Order of two Bloch levels at Γ in a hexagonal lattice with plane group p3m1

A particle in the infinite continuum has H = −∇² + V, with

V = −0.5 C₁ + 0.4 C₂
C₁ = sin x − sin y − sin(x − y)
C₂ = cos 2x + cos 2y + cos(2x − 2y)

The coordinates are the phases bᵢ·r of the cell's reciprocal basis, so ∇² = ∂x² + ∂x∂y + ∂y², with energies in units of ħ²b₁²/2m. Reciprocal vectors G = (h, j) have integer entries, and |G|² = h² + hj + j².

At Bloch vector k = (0, 0), sector A is odd under (x, y) → (−x + y, y) and (−y, −x). Sector B is even under (−x + y, y) and (−y, −x). Bound their lowest levels, E_A and E_B, and Δ = E_B − E_A.

Bounds and percentage ranges are rounded outwards (lower limits down, upper ones up). Percentages, and bounds on Δ for this V, come from the printed numbers.

Term by term V ≥ −(0.5×3 + 0.4×3) = −2.7, and subdividing the cell proves V ≥ v = −1.9.

Sector A has symmetrized waves of kinetic energy 3, 7, 7, …, of which eight are needed.

function | kinetic energy t | mean square
f₁ = sin(2x − y) − sin(x − 2y) − sin(x + y) | 3 | 3/2
f₂ = cos(3x − 2y) − cos(3x − y) − cos(2x − 3y) + cos(2x + y) + cos(x − 3y) − cos(x + 2y) | 7 | 3
f₃ = sin(3x − 2y) + sin(3x − y) − sin(2x − 3y) − sin(2x + y) − sin(x − 3y) − sin(x + 2y) | 7 | 3
f₄ = sin(4x − 2y) − sin(2x − 4y) − sin(2x + 2y) | 12 | 3/2
f₅ = cos(4x − 3y) − cos(4x − y) − cos(3x − 4y) + cos(3x + y) + cos(x − 4y) − cos(x + 3y) | 13 | 3
f₆ = sin(4x − 3y) + sin(4x − y) − sin(3x − 4y) − sin(3x + y) − sin(x − 4y) − sin(x + 3y) | 13 | 3
f₇ = cos(5x − 3y) − cos(5x − 2y) − cos(3x − 5y) + cos(3x + 2y) + cos(2x − 5y) − cos(2x + 3y) | 19 | 3
f₈ = cos(5x − 4y) − cos(5x − y) − cos(4x − 5y) + cos(4x + y) + cos(x − 5y) − cos(x + 4y) | 21 | 3

C₁f₁ = (1/2) f₂
C₂f₁ = −(1/2) f₃ + (1/2) f₆
Vf₁ = −0.25 f₂ − 0.2 f₃ + 0.2 f₆
C₁f₂ = f₁ − (1/2) f₃ + f₄ − (1/2) f₆
C₂f₂ = −(1/2) f₅ − (1/2) f₇ + (1/2) f₈
Vf₂ = −0.5 f₁ + 0.25 f₃ − 0.5 f₄ − 0.2 f₅ + 0.25 f₆ − 0.2 f₇ + 0.2 f₈

So f₁ has energy θ = 3, and squared couplings (after normalization) w₂ = 0.25²×2 = 0.125, w₃ = 0.2²×2 = 0.08 and w₆ = 0.2²×2 = 0.08. Orthogonal to f₁ and f₂, H ≥ t + v ≥ 7 − 1.9 = 5.1. So E = 2.926 is a lower bound if the Schur complement of H − E on f₁ and f₂ is nonnegative. Each other function lowers that by at most the product of its couplings over t + v − E, which leaves 3/2 × [[a, b], [b, c]], with
a = 0.074 − 0.08/2.174 − 0.08/8.174 ≥ 0.0274
c = 8.148 − 0.125/2.174 − 0.25/7.174 − 0.205/8.174 − 0.08/14.174 − 0.08/16.174 ≥ 8.0199
|b| = |−0.5 + 0.1/2.174 − 0.1/8.174| ≤ 0.4663
As a > 0 and ac ≥ b², E_A ≥ 2.926. From above, f₁ + u f₂ has energy (3 − u + 14 u²)/(1 + 2 u²), and u = 0.062 gives E_A ≤ 2.969.

Sector B starts at t = 0, 1, 1, …, of which seven are needed.

function | t | mean square
g₁ = 1 | 0 | 1
g₂ = cos x + cos y + cos(x − y) | 1 | 3/2
g₃ = sin x − sin y − sin(x − y) | 1 | 3/2
g₄ = cos(2x − y) + cos(x − 2y) + cos(x + y) | 3 | 3/2
g₅ = cos 2x + cos 2y + cos(2x − 2y) | 4 | 3/2
g₆ = sin(3x − 2y) − sin(3x − y) + sin(2x − 3y) − sin(2x + y) − sin(x − 3y) + sin(x + 2y) | 7 | 3
g₇ = sin 3x − sin 3y − sin(3x − 3y) | 9 | 3/2

C₁g₁ = g₃
C₂g₁ = g₅
Vg₁ = −0.5 g₃ + 0.4 g₅
C₁g₃ = (3/2) g₁ − g₂ + g₄ − (1/2) g₅
C₂g₃ = −(1/2) g₃ + (1/2) g₆ + (1/2) g₇
Vg₃ = −0.75 g₁ + 0.5 g₂ − 0.2 g₃ − 0.5 g₄ + 0.25 g₅ + 0.2 g₆ + 0.2 g₇

Here θ = 0, and w₃ = 0.5²×(3/2) = 0.375 and w₅ = 0.4²×(3/2) = 0.24. Keeping g₁ and g₃, with E = −1.09 below 1 − 1.9:
a = 1.09 − 0.24/3.19 ≥ 1.014
c = 2.835 − 0.375/0.19 − 0.375/2.19 − 0.09375/3.19 − 0.12/6.19 − 0.06/8.19 ≥ 0.633
|b| = |−0.75 − 0.15/3.19| ≤ 0.798
As a > 0 and ac ≥ b², E_B ≥ −1.09. From above, g₁ + u g₃ has energy (−1.5 u + 1.2 u²)/(1 + 1.5 u²), and u = 0.44 gives E_B ≤ −0.33.

So far −4.059 ≤ Δ ≤ −3.256, which already puts B lower. Now let P project on a sector's n functions of least kinetic energy, listed above or not. Ritz's upper bound ignores the rest. Schur's lower bound keeps the couplings to them, but lowers V to −1.9 among them. Aronszajn's lowers W = V + 1.9 ≥ 0 to WP(PWP)⁻¹PW, and also bounds the second level, which Temple's inequality needs.

sector | n | Ritz (upper) | Schur | Aronszajn | Temple | (upper − best lower)/splitting | time
A | 1 | 3.000 | 2.897 | 2.902 | 2.864 | 2.9% | 3 ms
A | 3 | 2.953 | 2.941 | 2.941 | 2.929 | 0.35% | 3 ms
A | 8 | 2.943805 | 2.943745 | 2.943746 | 2.943545 | 0.0017% | 3 ms
B | 1 | 0.00 | −1.23 | −1.07 | no bound | 31% | 4 ms
B | 3 | −0.37 | −0.56 | −0.53 | −0.92 | 4.7% | 4 ms
B | 8 | −0.4712 | −0.4743 | −0.4742 | −0.4941 | 0.088% | 3 ms
B | 19 | −0.47373375 | −0.47373440 | −0.47373440 | −0.47374868 | 1.9×10⁻⁵% | 4 ms

Hence −3.41753940 ≤ Δ ≤ −3.41747975, and B is lower. Among all the levels at this k (uncertified), E_A is band 11 and E_B is band 1.

First-order perturbation theory gives Δ = −3. Second order gives 3 − 0.205/4 − 0.08/10 ≈ 2.94075 for A, which is provably too low, by 0.087% to 0.090% of |Δ|. For B it gives 0 − 0.375/1 − 0.24/4 ≈ −0.43500, which is provably too high, by about 1.1% of |Δ|.

With λV in place of V, the two unrounded second-order sums predict Δ ≈ −3 − 0.3758 λ².

λ | predicted | certified Δ
−1 | −3.38 | [−3.28, −3.27]
0.25 | −3.02 | [−3.03, −3.02]
0.5 | −3.09 | [−3.11, −3.10]
1 | −3.38 | [−3.42, −3.41]
2 | −4.50 | [−4.35, −4.34]
4 | −9.01 | [−6.47, −6.46]